The Neumann gap of a polyomino of 22 squares

· · · A B C · ·
· D E F G H I J
K L M N O · P ·
Q R S T U · V ·

With ∂ψ/∂n = 0 on the boundary of these 22 unit squares, the continuum −∇² has λ₁ = 0. Bound λ₂. Where is its eigenfunction steepest?

Bounds are rounded outwards (lower ones down, upper ones up). Widths come from the printed bounds.

Let m be the mean of ψ on a square. Over adjacent pairs, Σ(m − m′)² ≤ ∫|∇ψ|², and the variance within the squares is at most ∫|∇ψ|²/π². Adding the variances between and within them gives 1/λ₂ ≤ 1/a + 1/π², where a is the gap of the squares' graph Laplacian.

Dropping BG, CH, LM, MN, NO, QR, RS, ST and TU leaves a tree. Join every pair of squares by its path. By Cauchy–Schwarz, 22/a is at most the largest total length of the paths through one link.

link | smaller side | sizes | each side's summed distances to it | total length
EF | DEKLMQRS | 8, 14 | 16, 33 | 8×14 + 14×16 + 8×33 = 600
FG | GHIJOPUV | 8, 14 | 16, 33 | 8×14 + 14×16 + 8×33 = 600
DE | DKLQR | 5, 17 | 8, 50 | 5×17 + 17×8 + 5×50 = 471
GH | HIJPV | 5, 17 | 8, 50 | 5×17 + 17×8 + 5×50 = 471
DL | KLQR | 4, 18 | 4, 67 | 4×18 + 18×4 + 4×67 = 412
HI | IJPV | 4, 18 | 4, 67 | 4×18 + 18×4 + 4×67 = 412
AF | ABC | 3, 19 | 3, 51 | 3×19 + 19×3 + 3×51 = 267
IP | PV | 2, 20 | 1, 86 | 2×20 + 20×1 + 2×86 = 232
KL | KQ | 2, 20 | 1, 86 | 2×20 + 20×1 + 2×86 = 232
AB | BC | 2, 20 | 1, 70 | 2×20 + 20×1 + 2×70 = 200
EM | MS | 2, 20 | 1, 60 | 2×20 + 20×1 + 2×60 = 180
GO | OU | 2, 20 | 1, 60 | 2×20 + 20×1 + 2×60 = 180
FN | NT | 2, 20 | 1, 54 | 2×20 + 20×1 + 2×54 = 168
KQ | Q | 1, 21 | 0, 106 | 21 + 106 = 127
PV | V | 1, 21 | 0, 106 | 21 + 106 = 127
BC | C | 1, 21 | 0, 90 | 21 + 90 = 111
IJ | J | 1, 21 | 0, 88 | 21 + 88 = 109
LR | R | 1, 21 | 0, 88 | 21 + 88 = 109
MS | S | 1, 21 | 0, 80 | 21 + 80 = 101
OU | U | 1, 21 | 0, 80 | 21 + 80 = 101
NT | T | 1, 21 | 0, 74 | 21 + 74 = 95

So a ≥ 11/300 and λ₂ ≥ 0.0365. The full Laplacian has the diagonal (2, 3, 2, 2, 3, 4, 4, 3, 3, 1, 2, 4, 4, 4, 3, 2, 2, 3, 3, 3, 2, 1). With 0.108 taken off it, the pivots are 1.89, 2.36, 1.47, 1.89, 2.36, 2.79, 2.75, 1.53, 2.24, 0.445, 1.89, 2.69, 2.77, 2.78, 1.57, 0.879, 1.22, 1.07, 0.509, −3.13, 3.77, 0.0026. Only T's is negative, so a > 0.108 and λ₂ ≥ 0.106. From above, try a bilinear ψ with these corner values:

  ·   ·   ·   0   1   5   7   ·   ·
  ·  −9  −8  −3   1   5  10  17  19
−12 −10  −8  −5  −2   3  14  18  19
−12 −11  −9  −7  −4  −3  21  20   ·
−12 −11 −10  −7  −5  −4  22  22   ·

Summed from A to V, ∫|∇ψ|² = (60 + 96 + 96 + 16 + 106 + 112 + 160 + 426 + 228 + 16 + 16 + 30 + 52 + 78 + 166 + 160 + 6 + 16 + 40 + 40 + 12 + 16)/6 = 974/3, ∫ψ² = (30 + 372 + 1686 + 2764 + 1348 + 238 + 190 + 2508 + 7944 + 11998 + 4564 + 3264 + 1918 + 768 + 160 + 12064 + 4764 + 3790 + 2470 + 1210 + 582 + 16264)/36 = 20224/9 and ∫ψ = 1. Without its mean, ψ gives λ₂ ≤ 0.145. On triangles of diameter h, Crouzeix–Raviart elements with Liu's correction, and conforming linear ones, give these lower and upper bounds:

h | edges | lower | upper | width/upper | time
1 | 146 | 0.117 | 0.146 | 20% | 10 ms
1/2 | 556 | 0.125 | 0.137 | 8.8% | 20 ms
1/4 | 2168 | 0.1285 | 0.1331 | 3.5% | 50 ms
1/8 | 8560 | 0.1299 | 0.1317 | 1.4% | 0.4 s (also bounding λ₃ to λ₆)

As the last mesh also gives λ₃ ≥ 0.407, the level is simple. An accurate trial state spends these percentages of its kinetic energy in each square, uncertified:

 ·  ·  ·  3  5  5  ·  ·
 ·  1  4  6 11 23 13  1
<1  1  2  4  7  ·  7  ·
<1  1  2  2  1  ·  1  ·

G, H and I take 47% of it, on 14% of the area.